Which operators carry a lower bound: 6 electrons in 5 orbitals of the molecule [SiH3]C=NCl with its Si–C–N–Cl dihedral at 115°

The molecule CH₄ClNSi (SMILES [SiH3]C=NCl), turned about its C–N bond so that the dihedral Si–C–N–Cl is 115° (from 180°). Bond lengths in Å: Si–C 1.90; C–N 1.25. We keep 6 electrons in 5 delocalized RHF/6-31G* orbitals, named by their main parts, and freeze the other 42. Filled in the mean field: 1 = σ(Si–C), 2 = σ(Si–C) − π(C–N) − p(Cl), 3 = π(C–N) − p(Cl). Empty: 4 = π*(C–N) + σ*(Si–C), 5 = π*(C–N) − σ*(Si–C).

Let a_p and b_p remove an up and a down electron from orbital p, and E_pq = a_p†a_q + b_p†b_q. Then H = Σ h_pq E_pq + ½ Σ (pq|rs) (E_pq E_rs − δ_qr E_ps) is defined by these rounded integrals, with h_pq = h_qp and (pq|rs) = (qp|rs) = (rs|pq). Any others are set to zero. That can drop small repulsion integrals, apart from their mean field, which we add to h. With that and the rounding, this H is only a model of the active space. Energies are in millihartree.
h11 = −2371, h22 = −2053, h33 = −1951, h44 = −1885, h55 = −1430, h12 = 10, h13 = −31, h14 = 66, h15 = −236, h23 = 171, h24 = 50, h25 = −54, h34 = −56, h35 = 29, h45 = −157
(11|11) = 588, (11|22) = 285, (11|33) = 297, (11|44) = 430, (11|55) = 445, (22|22) = 378, (22|33) = 370, (22|44) = 339, (22|55) = 239, (33|33) = 371, (33|44) = 352, (33|55) = 249, (44|44) = 486, (44|55) = 355, (55|55) = 398
(12|12) = 31, (13|13) = 24, (14|14) = 43, (15|15) = 88, (23|23) = 135, (24|24) = 56, (34|34) = 73, (45|45) = 39
(11|12) = 61, (11|13) = −15, (11|15) = 93, (11|23) = −105, (11|24) = −36, (11|34) = 65, (11|35) = 16, (22|12) = −26, (22|13) = 15, (22|14) = −28, (22|15) = 32, (22|23) = 15, (22|24) = 21, (22|25) = 19, (22|34) = −28, (22|35) = −21, (22|45) = 43, (33|12) = −22, (33|13) = 16, (33|14) = −27, (33|15) = 40, (33|25) = 17, (33|34) = −18, (33|35) = −18, (33|45) = 45, (44|13) = 18, (44|14) = −35, (44|15) = 77, (44|23) = −121, (44|25) = 26, (44|34) = 26, (44|45) = 55, (55|12) = 38, (55|14) = 18, (55|15) = 52, (55|23) = −79, (55|24) = −22, (55|34) = 45, (55|35) = 17
(12|13) = −23, (12|24) = −25, (12|34) = 30, (12|45) = −22, (13|24) = 21, (13|34) = −19, (13|45) = 22, (14|23) = 18, (14|25) = −15, (14|35) = 17, (15|23) = −20, (15|24) = −29, (15|34) = 38, (15|45) = 24, (23|45) = −17, (24|34) = −61, (24|35) = −16, (24|45) = 16, (34|35) = 21

E₀ is the lowest energy of this finite-basis H for 6 electrons with total spin 0. ⟨H⟩ is linear in the moments γ_pq = ⟨E_pq⟩ and Γ(pq|rs) = ⟨E_pq E_rs⟩ − δ_qr γ_ps, the spin-free one- and two-electron reduced density matrices (RDMs). As H is real, we can take the state to be real, with γ_pq = γ_qp and Γ(pq|rs) = Γ(rs|pq) = Γ(qp|sr). Minimizing ⟨H⟩ over all values of the moments that meet a chosen set of necessary conditions is a semidefinite program, and gives a lower bound (the variational 2-RDM method, or bootstrap).

Our operators are the excitations E_pq, the triplet excitations M_pq = √6 b_p†a_q, the singlet pairs S_pq = b_q a_p + b_p a_q, the triplet pairs T_pq = √6 a_q a_p, the hole pairs S† and T†, and c_p = √2 a_p and c†. The square roots only clear fractions. Averaging a state over all directions of its spin leaves γ and Γ unchanged, so we always do so, for trial states too. Then γ and Γ determine the averages of our operators' products. Normal ordering gives
⟨E_pq†E_rs⟩ = δ_pr γ_qs + Γ(qp|rs)
⟨M_pq†M_rs⟩ = 3δ_pr γ_qs − Γ(qp|rs) − 2Γ(qs|rp)
⟨S_pq†S_rs⟩ = Γ(pr|qs) + Γ(ps|qr)
⟨T_pq†T_rs⟩ = Γ(pr|qs) − Γ(ps|qr)
For holes, add 2δ_pq w_rs + 2δ_rs w_pq − δ_ps w_rq − δ_rq w_ps to each Γ(pq|rs), where w = δ − γ.

The N-representability conditions that we impose are:
- Sum rules, two for the number of electrons and one for the total spin: Σ γ_pp = 6, Σ_r Γ(pq|rr) = 5γ_pq and Σ_r Γ(pr|rq) = −γ_pq.
- Box bounds: 0 ≤ γ_pp ≤ 2, 0 ≤ Γ(pp|qq) ≤ 4, and any other γ is within ±1 and Γ within ±2.
- ⟨A†A⟩ ≥ 0 for each single operator A above.
- The square O†O has ⟨O†O⟩ ≥ 0 for every real combination O of the operators in a chosen basis, so that their moment matrix ⟨A†B⟩ is positive semidefinite. It has a block for each type of operator, and the constant 1 counts as type E. Complete blocks give the P (S, T), Q (S†, T†) and G (E, M) conditions.

This H is small enough to diagonalize, so we do that first. To make a trial state, we take the main kets of the exact lowest state, and optimize and round their amplitudes. This trial state, which we don't normalize, gives an upper bound. In its kets, pq creates the singlet pair a_p†b_q† + a_q†b_p†, and pp creates a_p†b_p†.
ψ = 500|11 22 33⟩ − 62|11 22 44⟩ − 46|11 23 44⟩ − 35|11 33 44⟩ − 31|22 33 55⟩ − 14|11 22 45⟩ − 14|22 33 44⟩ + 13|13 22 45⟩ − 10|12 33 45⟩ + 8|11 22 34⟩ + 8|14 22 33⟩ − 6|11 24 33⟩ + 6|11 24 35⟩ + 5|22 44 55⟩ − 4|15 22 33⟩ − 4|15 22 34⟩ + 4|23 44 55⟩ + 3|11 22 35⟩ − 3|11 23 45⟩ + 3|15 22 44⟩ + 3|33 44 55⟩ + 2|15 24 33⟩ − |14 23 55⟩ + |15 23 44⟩
Its energy is U ≈ −8023.803, and its correlation energy, counted from its first ket, is 39. The orbitals hold 1.98, 1.97, 1.95, 0.08 and 0.02 electrons. By the gap we mean U minus the lower bound, and by a gain or loss a rise or fall of the lower bound. We also use E₀ to judge our progress and decide when to stop.

We start with all 111 operators in the basis. The bound is then −8026.175, and the gap is 2.372. Adding the T1 and T2 conditions as well, ⟨O†O + OO†⟩ ≥ 0 for every cubic O, would leave 0.320. The question is which of our operators the bound needs, if we let the gap grow to a limit of about 12. Choices are made before rounding, and ties or very near ties are broken arbitrarily. Gains, losses and computed bounds follow from the rounded gaps, so a very small gain or loss shows as zero. Moments, matrix entries, weights and other diagnostics are each rounded from unrounded values, so they can disagree in the last digits, or show as zero when small. Numbers are computed in floating point unless they are called proved. Proved bounds are rounded outwards, and the windows between them come from the printed numbers, as do percentages. By the minimizer we mean the optimal moments, taken near their analytic centre if they aren't unique.

Leaving aside the smallest blocks:
block | operators | gap without it | gap with no other block
E | 26 | 33.7 | 35.7
M | 25 | 5.10 | 358
S | 15 | 2.649 | 3042
S† | 15 | 4.40 | 2398
T | 10 | 2.372 | 8929
T† | 10 | 2.544 | 8811

The dual solution is a certificate: it writes ⟨H⟩ as the bound plus nonnegative terms, such as weighted squares. A term's slack is its value in ψ, so the slacks add up to the gap and show where the bound, or ψ, falls short. In a tight certificate, an operator's square can therefore have a large weight only if the operator nearly annihilates ψ. A certificate's split into squares isn't unique, so squares that we quote in different places can come from different splits.

These are some of the certificate's main squares:
weight | operator | slack
157 | S23† + 0.34 S22† − 0.21 S24† + 0.19 S33† + … | 0.02
151 | E15 + 0.37 E34 + 0.31 E25 + 0.28 E45 + … | 0.21
114 | S11† − 0.46 S13† − 0.29 S12† + 0.2 S25† + … | 0.15
76 | M55 + 0.96 M44 + 0.72 M22 + 0.47 M33 + … | 0.17
66 | E24 − 0.39 E34 + 0.33 E14 − 1.02 + … | 0.11
61 | E44 + 0.83 E33 + 0.77 E22 − 3.3 + … | 0.30
47 | S33† + 0.47 S22† + 0.33 S12† + 0.17 S24† + … | 0.10
43 | M24 − 0.43 M15 − 0.34 M35 − 0.22 M33 + … | 0.06
20 | M34 + 0.66 M15 + 0.64 M21 + 0.52 M31 + … | 0.11
The operator S23† + 1.4 S22† puts an electron into the combination of orbitals φ3 + 1.4φ2 (where φ_p is orbital p), which already holds 2.00 electrons. So its square averages to only 0.0013 in ψ, against 0.034 for S23† alone.
Since E15 puts an electron into the nearly full σ(Si–C), it nearly annihilates ψ, and its square averages to only 0.013 there.
The operator S13† + 1.4 S12† puts an electron into the combination of orbitals φ3 + 1.4φ2, which already holds 2.00 electrons. So its square averages to only 0.000057 in ψ, against 0.0072 for S13† alone.

We first remove the whole of blocks T, c and c†, which leaves a gap of 2.372. We then try removing each operator in turn, and drop E55, M11, S14, S15, S22, S23, S24, S25, S33, S34, S35, T12† and T14†, which add little. That leaves a gap of 2.434. From here we remove one operator at a time. Removing an operator is like adding an infinite ε to its diagonal entry in the moment matrix. As ε grows, the bound falls at the rate Z, the operator's diagonal entry in the certificate's Gram matrix. But Z shrinks as other operators take over, at first over the range r = −Z/(dZ/dε). So Zr is a rough guide to the loss. It is usually too low, and far too low if the others can't take over fully. One extra solve gives Z and r for every operator, from the interior-point solver's Hessian on the central path at a barrier weight of gap/200. The first time, we try every removal by solving again. After that we try the four with the least Zr, five at random, and those that lost least when last tried. We take the one that loses least, and the tables show it with a random sample of the others that we tried.

Next we remove these, with the gap after each: T13† → 2.440; T25† → 2.447; S12 → 2.465; S13 → 2.483; S45 → 2.494; M14 → 2.516; T45† → 2.536; M13 → 2.562; T23† → 2.585; M12 → 2.608.

With 68 operators left, the gap is 2.608. We try 10 removals, and show 8.
operator | Z | r | Zr | loss
E11 | 2.4 | 0.019 | 0.046 | 0.038
E44 | 83 | 0.017 | 1.4 | 3.03
E52 | 0.030 | 1.1 | 0.033 | 0.042
M23 | 8.1 | 0.0052 | 0.042 | 0.040
M45 | 1.6 | 0.018 | 0.029 | 0.050
M54 | 0.47 | 0.092 | 0.043 | 0.045
S55 | 25 | 0.015 | 0.38 | 0.221
S55† | 0.67 | 1.8 | 1.2 | 1.29
We remove E11, which counts the electrons in σ(Si–C). That makes E22 matter more: its loss rises from 1.17 to 1.60.

With 67 operators left, the gap is 2.646. We try 9 removals, and show 8.
operator | Z | r | Zr | loss
E31 | 15 | 0.0054 | 0.081 | 0.115
E52 | 0.032 | 1.2 | 0.038 | 0.045
M23 | 7.7 | 0.0056 | 0.043 | 0.040
M45 | 2.0 | 0.017 | 0.034 | 0.056
M54 | 0.46 | 0.10 | 0.046 | 0.043
S11 | 0.18 | 1.4 | 0.25 | 0.290
S11† | 109 | 0.028 | 3.1 | 5.26
S25† | 26 | 0.0034 | 0.088 | 0.139
We remove M23.

With 66 operators left, the gap is 2.686. We try 9 removals, and show 8.
operator | Z | r | Zr | loss
E32 | 7.0 | 0.0072 | 0.050 | 0.053
E44 | 76 | 0.031 | 2.4 | 3.50
E52 | 0.034 | 1.1 | 0.037 | 0.048
M22 | 37 | 0.0060 | 0.22 | 0.32
M41 | 0.025 | 3.1 | 0.078 | 0.164
M45 | 1.9 | 0.016 | 0.030 | 0.049
M51 | 0.27 | 2.3 | 0.62 | 1.50
M54 | 0.41 | 0.11 | 0.045 | 0.053
We remove E52.

With 65 operators left, the gap is 2.734. We try 9 removals, and show 8.
operator | Z | r | Zr | loss
E32 | 7.0 | 0.0070 | 0.049 | 0.050
E54 | 24 | 0.039 | 0.94 | 1.21
M24 | 48 | 0.0092 | 0.44 | 0.54
M41 | 0.027 | 3.2 | 0.086 | 0.182
M44 | 59 | 0.018 | 1.1 | 0.56
M52 | 0.019 | 3.0 | 0.057 | 0.098
M54 | 0.42 | 0.11 | 0.046 | 0.052
S44 | 0.47 | 0.12 | 0.056 | 0.104
We remove E32.

Next we remove these, with the gap after each: M45 → 2.855; M54 → 2.931.

With 62 operators left, the gap is 2.931. We try 9 removals, and show 8.
operator | Z | r | Zr | loss
E24 | 95 | 0.013 | 1.2 | 3.40
E31 | 15 | 0.0069 | 0.10 | 0.15
E53 | 0.42 | 1.4 | 0.59 | 0.92
M35 | 7.4 | 0.0072 | 0.053 | 0.12
M52 | 0.019 | 3.1 | 0.059 | 0.10
S44 | 0.50 | 0.13 | 0.065 | 0.12
S15† | 26 | 0.0067 | 0.17 | 0.73
S23† | 152 | 0.016 | 2.4 | 8.19
We remove M52.

Next we remove M53, which leaves a gap of 3.11.

With 60 operators left, the gap is 3.11. We try 10 removals, and show 5.
operator | Z | r | Zr | loss
E51 | 1.8 | 1.4 | 2.5 | 5.66
M41 | 0.019 | 3.2 | 0.061 | 0.12
S44 | 0.45 | 0.12 | 0.054 | 0.09
S23† | 168 | 0.016 | 2.7 | 8.48
T24† | 17 | 0.0039 | 0.066 | 0.11
We remove S44, which takes a singlet pair from π*(C–N) + σ*(Si–C).
The new minimizer has Γ(15|15) = −0.149 (−0.124 in ψ; coefficient 88 in ⟨H⟩, counting every term with this moment), Γ(45|45) = −0.0072 (0.003 in ψ; coefficient 39 in ⟨H⟩), Γ(14|14) = −0.095 (−0.05 in ψ; coefficient 43 in ⟨H⟩), Γ(11|11) = 1.98, Γ(44|44) = 0.075 and Γ(55|55) = 0.0112. For O = S55 + 0.2 S44 + 0.1 S11,
⟨O†O⟩ = 2Γ(55|55) + 0.08Γ(44|44) + 0.02Γ(11|11) + 0.8Γ(45|45) + 0.4Γ(15|15) + 0.08Γ(14|14) = 0.0224 + 0.0060 + 0.0396 − 0.0058 − 0.0596 − 0.0076 = −0.0050, against 0.010 in ψ.

Next we remove T24†, which leaves a gap of 3.29.

With 58 operators left, the gap is 3.29. We try 9 removals, and show 6.
operator | Z | r | Zr | loss
E13 | 63 | 0.015 | 0.95 | 0.81
E33 | 73 | 0.016 | 1.2 | 5.44
M35 | 6.3 | 0.011 | 0.069 | 0.13
M41 | 0.021 | 3.1 | 0.065 | 0.11
S55 | 23 | 0.017 | 0.39 | 0.19
T15† | 3.7 | 0.013 | 0.048 | 0.06
We remove T15†, which puts a triplet pair into σ(Si–C) and π*(C–N) − σ*(Si–C).
The new minimizer has γ44 = 0.086 (0.082 in ψ) and γ55 = 0.020 (0.016 in ψ). For A = T34†, B = T15† and C = T35†,
⟨A†A⟩ = 6 − 3γ33 − 3γ44 + Γ(33|44) − Γ(34|43) = 0.0081
⟨A†B⟩ = Γ(13|54) − Γ(14|53) = −0.0089, ⟨B†B⟩ = 6 − 3γ11 − 3γ55 + Γ(11|55) − Γ(15|51) = 0.012
⟨A†C⟩ = −3γ45 + Γ(33|45) − Γ(34|53) = −0.034, ⟨B†C⟩ = −3γ13 + Γ(13|55) − Γ(15|53) = 0.009, ⟨C†C⟩ = 6 − 3γ33 − 3γ55 + Γ(33|55) − Γ(35|53) = 0.14
So O = A + 0.5B + 0.2C has ⟨O†O⟩ = −0.0040, against 0.0040 in ψ.

Next we remove these, with the gap after each: S35† → 3.43; E31 → 3.54.

With 55 operators left, the gap is 3.54. We try 12 removals, and show 8.
operator | Z | r | Zr | loss
E21 | 36 | 0.022 | 0.79 | 1.08
M15 | 30 | 0.024 | 0.72 | 4.96
M32 | 7.3 | 0.030 | 0.22 | 3.20
M41 | 0.020 | 3.2 | 0.064 | 0.17
M42 | 0.33 | 2.1 | 0.69 | 1.39
S25† | 7.5 | 0.022 | 0.17 | 0.38
S33† | 55 | 0.028 | 1.5 | 321
T35† | 2.4 | 0.069 | 0.17 | 0.27
We remove M41, which moves an electron from σ(Si–C) to π*(C–N) + σ*(Si–C) and flips its spin.

Next we remove these, with the gap after each: S11 → 3.86; S55 → 3.86; M35 → 4.06; T34† → 4.24; T35† → 4.24; M33 → 4.78.

With 48 operators left, the gap is 4.78. We try 9 removals, and show 7.
operator | Z | r | Zr | loss
E12 | 28 | 0.020 | 0.56 | 0.89
E23 | 38 | 0.015 | 0.57 | 1.28
M32 | 10 | 0.025 | 0.25 | 3.17
M34 | 9.3 | 0.029 | 0.27 | 0.57
M44 | 23 | 0.016 | 0.37 | 0.52
S22† | 56 | 0.029 | 1.6 | 274.9
S25† | 7.6 | 0.029 | 0.22 | 0.72
We remove M44, which flips the spin in π*(C–N) + σ*(Si–C).
The new minimizer has Γ(44|55) = 0.035 (0.009 in ψ) and Γ(24|45) = −0.005 (0.002 in ψ; coefficient 32 in ⟨H⟩). For A = M25, B = M44 and C = M55,
⟨A†A⟩ = 3γ55 − 2Γ(22|55) − Γ(25|52) = 0.015
⟨A†B⟩ = −2Γ(24|45) − Γ(25|44) = 0.019, ⟨B†B⟩ = 3γ44 − 3Γ(44|44) = 0.031
⟨A†C⟩ = −3Γ(25|55) = 0.010, ⟨B†C⟩ = −Γ(44|55) − 2Γ(45|54) = −0.029, ⟨C†C⟩ = 3γ55 − 3Γ(55|55) = 0.028
So O = A − B − 0.9C has ⟨O†O⟩ = −0.040, against 0.023 in ψ.

Next we remove these, with the gap after each: M22 → 5.36; M55 → 5.45; M34 → 5.93; S25† → 6.50; E12 → 7.66.

With 42 operators left, the gap is 7.66. We try 15 removals, and show 6.
operator | Z | r | Zr | loss
E41 | 0.57 | 1.3 | 0.74 | 1.17
E51 | 2.8 | 1.7 | 4.8 | 8.58
M25 | 10 | 0.12 | 1.2 | 3.77
M32 | 1.2 | 0.27 | 0.32 | 3.73
M51 | 0.41 | 2.9 | 1.2 | 2.11
S24† | 22 | 0.027 | 0.59 | 1.71
We remove E41, which moves an electron from σ(Si–C) to π*(C–N) + σ*(Si–C).
The new minimizer has Γ(14|14) = −0.15 (−0.05 in ψ; coefficient 43 in ⟨H⟩) and Γ(14|45) = −0.021 (0.001 in ψ; coefficient 0 in ⟨H⟩). For A = E14, B = E54, C = E41 and D = E22,
⟨A†A⟩ = γ44 + Γ(14|41) = 0.0104
⟨A†B⟩ = Γ(14|45) = −0.021, ⟨B†B⟩ = γ44 + Γ(45|54) = 0.09
⟨A†C⟩ = Γ(14|14) = −0.148, ⟨B†C⟩ = Γ(14|54) = 0.00, ⟨C†C⟩ = γ11 + Γ(14|41) = 1.89
⟨A†D⟩ = Γ(14|22) = 0.11, ⟨B†D⟩ = Γ(22|45) = 0.02, ⟨C†D⟩ = Γ(14|22) = 0.11, ⟨D†D⟩ = γ22 + Γ(22|22) = 3.91
So O = A + 0.2B + 0.1C − 0.03D has ⟨O†O⟩ = −0.0091, against 0.016 in ψ.

Next we remove S24†, which leaves a gap of 10.67.

Every removal that we try now would take the gap past our limit, so we stop. A check of all the removals shows that the cheapest, of M42, would raise it to 12.97. We end with these 40 operators, for which the bound is −8034.47 and the gap is 10.67:
Block E: all but E11, E12, E31, E32, E41, E52 and E55
Block M: M15, M21, M24, M25, M31, M32, M42, M43, M51
Block S†: all but S24†, S25† and S35†

Losses don't add. Two operators that can stand in for each other lose more together than the sum, and two that need each other lose less. We try a random 40 of the 551 pairs that share an orbital or a block. These are the three that lose most relative to the sum, the two that lose least, and three more at random:
A | B | without A | without B | without both
E13 | E23 | 95.3 | 419 | 601
E42 | E51 | 13.20 | 7.56 | 51.4
E51 | M31 | 7.56 | 6.92 | 91.5
M15 | M32 | 7.58 | 5.69 | 7.59
M15 | M51 | 7.58 | 2.63 | 7.92
M21 | S15† | 6.03 | 165.9 | 173.0
M31 | S12† | 6.92 | 63.6 | 244.2
S12† | S55† | 63.6 | 2.89 | 65.3

The sum-of-squares certificate for the conditions that we chose, rounded to rational numbers and verified in exact arithmetic, proves E₀ ≥ −8034.48. These are some of its main squares:
weight | operator | slack
185 | S23† + 0.4 S22† + 0.28 S33† + 0.13 S14† + … | 0.1
158 | E15 − 0.32 E24 + 0.22 E34 + 0.17 E44 + … | 0.9
123 | E24 − 0.25 E34 + 0.21 E33 − 0.77 + … | 0.8
101 | E22 + 0.81 E44 + 0.67 E33 − 3.3 + … | 1.1
63 | S33† + 0.19 S22† + 0.14 S44† − 0.11 S14† + … | 0.1
34 | M15 − 0.68 M24 − 0.17 M32 − 0.11 M51 + … | 0.5
The operator S22† + 0.7 S23† puts an electron into the combination of orbitals φ2 + 0.7φ3, which already holds 2.00 electrons. So its square averages to only 0.00069 in ψ, against 0.019 for S22† alone.

With the trial state, we have proved −8034.48 ≤ E₀ ≤ −8023.80, a window of 10.68, or 27% of ψ's correlation energy. Our earlier diagonalization gave E₀ ≈ −8024.12, so the lower bound is off by 10.36 and the upper by 0.32.